Entropy of the five-colouring problem on a two-dimensional net with coordination 4 and 6

The infinite net has sites A and B in each cell (x,y). The bonds are A–A(0,1), A–B, A–B(−1,0), A–B(0,−1), A–B(0,1) and their translates, where a bare letter means cell 0. Each site has one of the colours a, b, c, d, e, and δᵢⱼ is 1 for equal colours and 0 otherwise. The Boltzmann weight has a factor (1 − δᵢⱼ) for each bond. Z sums these weights on a box of N sites with free boundaries. Bound p = lim (ln Z)/N, the entropy per site.

Bounds are rounded outwards (lower ones down, upper ones up). Gaps and percentages come from the printed numbers.

Label sublattices by y mod 2, and give the states a, b, c, d, e independent probabilities (0, 1, 0, 0, 0) on A₀; (1, 0, 0, 0, 0) on A₁; (0, 0, 1/3, 1/3, 1/3) on B, which breaks no exclusion. No state has an entropy above p, so p ≥ 0.5493.

Order the sites by y, then x, then letter, and write the weight as a product of one factor W per site, which depends on that site and on a few earlier ones, its shield. Summing over the last site turns its W into a number R(shield), and so on backwards, so each site multiplies Z by between min R and max R. Moving a positive factor from some sites in one W to their translates in another leaves p unchanged, and can make R more even. Each site is numbered 0, and its shield 1, 2, … is the first k of its list, but always includes those before the semicolon, with which it interacts.
A: B(−1,0), B(0,−1), A(0,−1); A(1,−1), A(−1,0), B(1,−1), A(2,−1), B(2,−1)
B: A, A(0,−1); A(1,−1), B(1,−1), A(−1,0), A(2,−1), B(2,−1), B(−1,0)
Shield states are listed up to permuting the colours. States that break an exclusion within the shield cannot occur, and are left out.

With nothing moved, only the sites that interact with site 0 matter.
A: With the exclusion already obeyed on 2–3, W = (1 − δ₀₁)(1 − δ₀₂)(1 − δ₀₃), so R(aab) = R(aba) = 3, R(abc) = 2.
B: With the exclusion already obeyed on 1–2, W = (1 − δ₀₁)(1 − δ₀₂), and R = 3 always.
Hence 2 × 3 ≤ e^(2p) ≤ 3 × 3, and 0.895 ≤ p ≤ 1.099.

At k = 4, move factors from 1,2 of A to 0,4 of B; 1,3 of A to 0,3 of B; 1,3 of B to 0,4 of A and 2,3 of B to 3,4 of A.
A: With the exclusion already obeyed on 2–3 and 2–4, W = (1 − δ₀₁)(1 − δ₀₂)(1 − δ₀₃) · (7/10)^(δ₁₂ + δ₁₃) · (7/8)^δ₀₄ · (10/11)^δ₃₄, so R(aabb) = R(abaa) = 3×7/11 = 21/11, R(aabc) = R(abac) = 49/80 + 2×7/10 = 161/80, R(abca) = 2, R(abcc) = 2×10/11 = 20/11, R(abcd) = 7/8 + 1 = 15/8.
B: With the exclusion already obeyed on 1–2 and 3–4, W = (1 − δ₀₁)(1 − δ₀₂) · (10/7)^(δ₀₃ + δ₀₄) · (8/7)^δ₁₃ · (11/10)^δ₂₃, so R(abab) = R(abca) = R(abcb) = 3×8/7 = 24/7, R(abac) = 80/49 + 2×8/7 = 192/49, R(abba) = 3×11/10 = 33/10, R(abbc) = 11/7 + 2×11/10 = 132/35, R(abcd) = 2×10/7 + 1 = 27/7.
Hence 20/11 × 33/10 ≤ e^(2p) ≤ 161/80 × 192/49, and 0.895 ≤ p ≤ 1.033.

Next, arbitrary moved factors are optimized for each side separately, the lower one by a local search. The upper bound is then the Markov entropy decomposition, which replaces the entropy per site by that of a site given its shield. Gaps are relative to Δ ≈ 0.983, the midpoint of the best bounds.
k | shield states | p ≥ | p ≤ | gap/Δ | time
2 | 4 | 0.895 | 1.099 | 21% | 0.05 s
3 | 6 | 0.895 | 1.099 | 21% | 0.07 s
4 | 14 | 0.895 | 1.026 | 13% | 0.06 s
5 | 47 | 0.955 | 1.001 | 4.7% | 0.09 s
6 | 152 | 0.970 | 0.998 | 2.8% | 0.2 s
7 | 542 | 0.975 | 0.997 | 2.2% | 0.2 s
8 | 1,804 | 0.9796 | 0.9869 | 0.74% | 2 s

Adding B(2,−1) for A and B(−1,0) for B at k = 8 divides the gap by 3.0, while adding A(1,−1) for B at k = 3 doesn't change it to the digits shown. The Bethe approximation, 1.0516, lies 6.6% of Δ above the best upper bound. At k = 7, the upper bound is 1.099 with nothing moved, no better with one-site factors, 1.001 with pairs, 0.999 with triples and 0.997 with four-site factors, as with all factors.